Two atoms in a one-dimensional trap with a point barrier

Atoms A and B of masses 4 and 3 move on a continuous line, each in a harmonic trap with ħ = ω = 1, at whose centre sits a fixed point barrier C. Pairs repel by gδ(x − x′), with g(AB) = 5, g(AC) = 5 and g(BC) = 2. E is the lowest level of odd parity.

Bounds are rounded outwards (lower ones down, upper ones up). Gaps come from the printed numbers.

In mass-scaled coordinates this is a plane oscillator, where a pair of reduced mass μ makes a δ line of strength γ = g√μ: 5√(12/7) = 6.5465 for AB, 5√4 = 10.000 for AC and 2√3 = 3.4641 for BC. Each ordering fills a wedge of angle φ, with cos²φ = (12/7) × 4/4² = 3/7 (49.11°) for BAC, cos²φ = (12/7) × 3/3² = 4/7 (40.89°) for ABC and φ = 90° for ACB. Free levels are 2, 2, 4, 4, 4, 4, 6, 6, …, and hard cores on all three pairs give 1 + 180°/90.00° in ACB, so 2 ≤ E ≤ 3.

In the free states with (1, 0) and (0, 1) quanta along and across AB, √π V = 6.5465 × [[1, 0], [0, 0]] + 10.000 × [[3/7, 0.4949], [0.4949, 4/7]] + 3.4641 × [[4/7, −0.4949], [−0.4949, 3/7]] ≈ [[12.812, 3.235], [3.235, 7.199]], with eigenvalues 5.723 and 14.288, so first order estimates 2 + 5.723/√π = 5.229, beyond even the hard-core value.

Weinstein weakens each line by letting it act on only n Hermite modes. With G their free resolvent, each negative eigenvalue of 1/γ + G(ε) is a level lifted above ε. Take ε = 2.8 and the mode x exp(−x²/2), which leaves 1.3 for the motion across. On one line G = Γ(−0.4)/2Γ(0.1) = −0.19567. Between lines whose directions differ by θ, √π G = Σⱼ C(2j, j) 4⁻ʲ cos²ʲ⁻¹θ (cos²θ − 2j sin²θ)/(2j + 2 − ε):
AB and AC, θ = 49.11°: √(3/7) × [−1/0.8 − (5/14)/1.2 − (117/392)/3.2 − (135/784)/5.2 − 0.0892/7.2 + …], so the whole series gives G = −0.62578
AB and BC, θ = 40.89°: √(4/7) × [−1/0.8 − (1/7)/1.2 − (12/49)/3.2 − (10/49)/5.2 − (50/343)/7.2 + …], so G = −0.65160
AC and BC, θ = 180° − 90.00°: G = 0 at a right angle.
On AB, AC and BC, 1/γ + G = [[0.15275 − 0.19567, −0.62578, −0.65160], [−0.62578, 0.10000 − 0.19567, 0], [−0.65160, 0, 0.28868 − 0.19567]], with eigenvalues −0.929, −0.0055 and 0.889. Of two free levels under 2.8, none can stay, so E ≥ 2.8. At 2.85, [[0.011, −0.604, −0.623], [−0.604, −0.042, 0], [−0.623, 0, 0.147]] lifts one of two, too few.

Rayleigh–Ritz with polynomials in each wedge's polar coordinates gives upper bounds. Gaps are relative to the shift from 2, about 0.806.
n | trial functions | lower | upper | gap | time
1 | hard cores | 2.80 | 3.00 | 25% | 0.11 s
2 | 18 | 2.8057 | 2.8131 | 0.92% | 0.15 s
4 | 60 | 2.805973 | 2.806058 | 0.011% | 0.17 s
8 | 126 | 2.806023 | 2.806044 | 0.0026% | 0.25 s
16 | 270 | 2.8060372 | 2.8060422 | 0.00062% | 0.46 s
32 | 432 | 2.8060408 | 2.8060421 | 0.00016% | 1.1 s
So 2.8060408 ≤ E ≤ 2.8060421. Eight modes give 2.722 without AB (whose trial ⟨V⟩ is 0.002), 2.197 without AC (whose trial ⟨V⟩ is 0.048) and 2.301 without BC (whose trial ⟨V⟩ is 0.119).

The same methods enclose the other low levels of this symmetry.
level | free | bounds (lower at n = 8) | all cores hard
second | 2 | [4.238409, 4.238465] | 1 + 180°/49.11° ≈ 4.665 in BAC
third | 4 | [4.636602, 4.636614] | 3 + 180°/90.00° ≈ 5.000 in ACB
fourth | 4 | [4.779493, 4.779545] | 1 + 360°/90.00° ≈ 5.000 in ACB
fifth | 4 | [5.034980, 5.034982] | 1 + 180°/40.89° ≈ 5.402 in ABC
sixth | 4 | [6.15650, 6.15683] | 3 + 180°/49.11° ≈ 6.665 in BAC

Scaling all couplings:
g(AB), g(AC), g(BC) | lower at n = 16 | upper
0.5, 0.5, 0.2 | 2.2554926 | 2.2554929
2.5, 2.5, 1 | 2.6617767 | 2.6617802
10, 10, 4 | 2.8965487 | 2.8965530
50, 50, 20 | 2.9783122 | 2.9783132